Bounds on BHeH⁶⁺ (isosceles triangle with apex angle 120°, R = 1 bohr) carried over from other molecules

Two electrons move in the continuum around fixed nuclei: B and H are each a distance R from He, at an angle of 120°, where R = 1. In atomic units Ĥ = h₁ + h₂ + 1/r₁₂, with h = −∇²/2 − 5/r_B − 2/r_He − 1/r_H. Energies omit the nuclear repulsion, 2/1 + 10/1 + 5/1.732 ≈ 14.887. The point group is Cs, with B at (0.45, 0, 0), He at (−0.52, −0.24, 0) and H at (−1.21, 0.48, 0). How well do certified results for other charges and sizes bound the energy E of its lowest singlet and triplet, with no new integral?

Bounds are rounded outwards (lower ones down, upper ones up), with L/κ and its weighted sum rounded down and the cost of missing charge up. Percentages come from the printed numbers.

Let another molecule have the certified lower bound L, and fit on some of these centres when enlarged κ times. Scaling gives κT − ΣZ/r + 1/r₁₂ ≥ L/κ with its charges Z, where T is the kinetic energy. From a library of solved molecules of comparable charge and size, a linear program picks some, with weights w that use no more repulsion than Ĥ has (Σw ≤ 1), and leave a share t = 1 − Σwκ ≥ 0 of T. If charges totalling z are missing once w is rounded down, they and tT are bounded like a hydrogenic atom, which costs z²/t for singlets and 5z²/(8t) for triplets. Then E is at least Σ wL/κ less that cost. Each row names a molecule, its charges and the centres that it is put on, and κ is the first two centres' distance here over that in the molecule (rounded up if irrational).

singlets of diatomics | L | κ | Z at B | Z at He | Z at H | L/κ | w
LiHe³⁺ (3, 2) on B, H | −8.620 | 1.732051/3 ≈ 0.57736 | 3 | 0 | 2 | −14.931 | 0.022
BeHe⁴⁺ (4, 2) on B, He | −16.921 | 1/1.25 = 0.8 | 4 | 2 | 0 | −21.152 | 0.36
BLi⁶⁺ (5, 3) on B, He | −28.180 | 1/1 = 1 | 5 | 3 | 0 | −28.180 | 0.426
NB¹⁰⁺ (7, 5) on B, H | −52.809 | 1.732051/1.25 ≈ 1.38565 | 7 | 0 | 5 | −38.112 | 0.168
OB¹¹⁺ (8, 5) on B, H | −69.196 | 1.732051/1 ≈ 1.73206 | 8 | 0 | 5 | −39.951 | 0.022
weighted sum |  | 0.99759644 | 4.988 | 1.998 | 0.994 | −27.2297 | 0.998

With z = 0.012 + 0.002 + 0.006 and t = 0.00240356, E ≥ −27.2297 − 0.1665 = −27.3962.

singlets of up to three centres | L | κ | Z at B | Z at He | Z at H | L/κ | w
BeH₂⁴⁺ (4, 1, 1) on B, He, H | −16.201 | 1/1.25 = 0.8 | 4 | 1 | 1 | −20.252 | 0.183
CHeH⁷⁺ (6, 2, 1) on B, He, H | −38.922 | 1/0.8 = 1.25 | 6 | 2 | 1 | −31.138 | 0.065
LiHe³⁺ (3, 2) on B, H | −8.620 | 1.732051/3 ≈ 0.57736 | 3 | 0 | 2 | −14.931 | 0.065
BLi⁶⁺ (5, 3) on B, He | −28.180 | 1/1 = 1 | 5 | 3 | 0 | −28.180 | 0.562
NB¹⁰⁺ (7, 5) on B, H | −52.809 | 1.732051/1.25 ≈ 1.38565 | 7 | 0 | 5 | −38.112 | 0.124
weighted sum |  | 0.998999 | 4.995 | 1.999 | 0.998 | −27.2637 | 0.999

With z = 0.005 + 0.001 + 0.002 and t = 0.001001, E ≥ −27.2637 − 0.0640 = −27.3277. From above, the library's best singlet trial function for this shape, that of BeH₂⁴⁺ (4, 1, 1) on B, He, H, with κ = 0.8, has T ≤ 13.597, 1/r₁₂ ≤ 2.182 and Σ1/r ≥ 7.351 at B, 1.637 at He and 0.934 at H, so E ≤ 13.597/0.8² + (2.182 − 5·7.351 − 2·1.637 − 0.934)/0.8 ≤ −27.230.

triplets of diatomics | L | κ | Z at B | Z at He | Z at H | L/κ | w
LiHe³⁺ (3, 2) on B, He | −9.062 | 1/1.5 = 2/3 | 3 | 2 | 0 | −13.593 | 0.25
BeLi⁵⁺ (4, 3) on B, He | −17.246 | 1/1.25 = 0.8 | 4 | 3 | 0 | −21.558 | 0.065
BLi⁶⁺ (5, 3) on B, He | −23.838 | 1/1 = 1 | 5 | 3 | 0 | −23.838 | 0.434
NBe⁹⁺ (7, 4) on B, H | −40.643 | 1.732051/1.25 ≈ 1.38565 | 7 | 0 | 4 | −29.332 | 0.184
OBe¹⁰⁺ (8, 4) on B, H | −49.039 | 1.732051/1.25 ≈ 1.38565 | 8 | 0 | 4 | −35.391 | 0.065
weighted sum |  | 59861611/60000000 | 4.988 | 1.997 | 0.996 | −22.8428 | 0.998

With z = 0.012 + 0.003 + 0.004 and t = 138389/60000000, E ≥ −22.8428 − 0.0979 = −22.9407.

triplets of up to three centres | L | κ | Z at B | Z at He | Z at H | L/κ | w
LiHe₂⁵⁺ (3, 2, 2) on B, He, H | −10.130 | 1/2 = 0.5 | 3 | 2 | 2 | −20.260 | 5/24
CHeH⁷⁺ (6, 2, 1) on B, He, H | −29.721 | 1/0.8 = 1.25 | 6 | 2 | 1 | −23.777 | 7/12
BeHe⁴⁺ (4, 2) on B, He | −13.829 | 1/1.25 = 0.8 | 4 | 2 | 0 | −17.287 | 1/6
BHe⁵⁺ (5, 2) on B, He | −19.284 | 1/1.25 = 0.8 | 5 | 2 | 0 | −24.105 | 1/24
weighted sum |  | 1 | 5 | 2 | 1 | −21.9763 | 1

No charge is missing, so E ≥ −21.9763. From above, the library's best triplet trial function for this shape, that of CHeH⁷⁺ (6, 2, 1) on B, He, H, with κ = 1.25, has T ≤ 23.327, 1/r₁₂ ≤ 1.250 and Σ1/r ≥ 7.430 at B, 3.872 at He and 1.966 at H, so E ≤ 23.327/1.25² + (1.250 − 5·7.430 − 2·3.872 − 1.966)/1.25 ≤ −21.558.

Solving this system directly shows the losses. In brackets is each bound's distance from the direct upper bound, relative to the ionization energy (the ion's ground energy, from a separate trial function, less this level's upper bound: −15.101 + 27.254 = 12.153 for ¹A′, −15.101 + 21.637 = 6.536 for ³A′):

spin | direct enclosure | direct, without electron repulsion | carried lower bounds | carried upper bound
singlet | [−27.2546407, −27.2545752] | −30.208 (24%) | −27.3962 (1.2%), −27.3277 (0.60%) | −27.230 (0.20%)
triplet | [−21.637536, −21.637196] | −22.683 (16%) | −22.9407 (20%), −21.9763 (5.2%) | −21.558 (1.2%)

The carried bounds alone put the triplet at least 5.2537 above the singlet.